Temple's bound for an excited level of H₄³⁺ as a trigonal pyramid

Nuclei 1–3 (charge 1) are at height z = 0, 1.5 from the z axis, at azimuths 0°, 120° and 240°; nucleus 4 (charge 1) is at (0,0,2.5). They are held fixed. An electron in ℝ³, at distances r₁, …, r₄ from them, has H = −½Δ − 1/r₁ − 1/r₂ − 1/r₃ − 1/r₄ in atomic units. We enclose the lowest level E that transforms like sin 3φ (φ is the azimuth) under C₃v, about the centroid, from a trial function's mean ⟨H⟩ and variance σ².

Bounds are rounded outwards (lower ones down, upper ones up), and gaps come from the printed numbers. Each basis's ⟨H⟩ and Eckart's numerator are rounded up, and ρ and Eckart's denominator down.

The point group C₃v makes the sites within {1–3} equivalent. The distances, which the sums use unrounded, are
site | to 1 | to 2 | to 3 | to 4 | others' charge/distance, summed
1 | 0 | 2.60 | 2.60 | 2.92 | 1.11
4 | 2.92 | 2.92 | 2.92 | 0 | 1.03

All trial functions below have E's symmetry. If ρ is at most the next level of that symmetry, then ⟨(H−E)(H−ρ)⟩ ≥ 0, so E ≥ ⟨H⟩ − σ²/(ρ − ⟨H⟩) once ⟨H⟩ < ρ. Birman–Schwinger with N Sturmian shells on each of the 4 sites and a bounded tail certifies these floors under the first three such levels:
N | lowest | second | third | time
2 | −1.01 | −0.889 | −0.889 | 5 ms
4 | −0.523 | −0.407 | −0.366 | 9 ms
6 | −0.493 | −0.326 | −0.317 | 10 ms
8 | −0.491 | −0.321 | −0.314 | 20 ms
12 | −0.491 | −0.321 | −0.314 | 0.1 s
19 | −0.4905 | −0.3204 | −0.3131 | 3.4 s
So take ρ = −0.321.

Now give each site Gaussians with exponents 0.01×2.5ʲ, j = 0–16 for p, 0–7 for d and 2–5 for f, and keep their combinations of that symmetry; the interval integrals take 1.4 s. Temple uses the Ritz vector, and Lehmann's bound is Temple's maximized over the basis, which grows in j or in angular momentum, whichever gives the smaller σ². The split is the percentage of σ² within 0.12 of a site, from 0.12 to 1.2, and beyond 1.2 (uncertified).
basis | size | ⟨H⟩ | σ² ≤ | split | Temple | Lehmann | its gap/(−E)
p, j≤4 | 5 | −0.4850 | 0.00396 | 1/53/46 | −0.510 | −0.498 | 2.7%
p, j≤6 | 7 | −0.48555 | 0.00201 | 2/21/77 | −0.4978 | −0.4945 | 1.8%
pd, j≤6 | 21 | −0.49006 | 0.000658 | 6/34/60 | −0.4940 | −0.4928 | 0.56%
pdf, j≤6 | 37 | −0.49044 | 0.000269 | 14/73/13 | −0.4921 | −0.4916 | 0.24%
pdf, j≤8 | 41 | −0.490453 | 5.27×10⁻⁵ | 24/17/59 | −0.49077 | −0.49070 | 0.050%
pdf, j≤11 | 44 | −0.490453 | 3.62×10⁻⁵ | 1/13/86 | −0.49067 | −0.49061 | 0.032%
pdf, j≤16 | 49 | −0.490453 | 3.59×10⁻⁵ | <1/13/87 | −0.49067 | −0.49061 | 0.032%
In the last row Temple's bound is 3.59×10⁻⁵/0.169 ≈ 0.00021 under ⟨H⟩, and doesn't beat the Sturmian floor −0.4905.

Raising the top exponent from 2.4 to 15 divides σ² by 5.1 and lifts Temple's bound by 0.0013, while the unrounded ⟨H⟩ moves by 6×10⁻⁶. In the row p, j≤4, Lehmann's vector cuts Temple's error, measured from −0.490453, 2.6-fold although only 71% of it is the wanted state; 3% is the last row's second Ritz state, at −0.320.

Leaving out some of the 49 functions moves the two unrounded bounds as follows:
left out | ⟨H⟩ rises by | Lehmann falls by
j>8 | 6.2×10⁻⁸ | 9.3×10⁻⁵
exponents up to 0.025 | 0.00011 | 8.2×10⁻⁵
d | 0.00016 | 0.0016
f | 0.00038 | 0.0013
those on {1–3} | 0.071 | 0.043
those on {4} | 5.5×10⁻⁵ | 0.00039

The second level's floor from N = 2, −0.889, is under E itself and can't serve as ρ. With ρ = −0.407 from N = 4, Temple's last gap would be 0.00043 in place of 0.00021. Lehmann's method with two levels under ρ = −0.314 gives E ≥ −0.49067, no gain. Its floor for the second level of this symmetry is no better than the Sturmian one, which, with the second Ritz value, puts that level in [−0.32040, −0.32015], which is [0.17005, 0.17035] above E. By Eckart's inequality, at most (⟨H⟩ − E)/(ρ − E) ≤ 4.7×10⁻⁵/0.169 ≤ 0.00028 of the last Ritz vector's squared norm lies outside the true state. Altogether −0.4905 ≤ E ≤ −0.490453.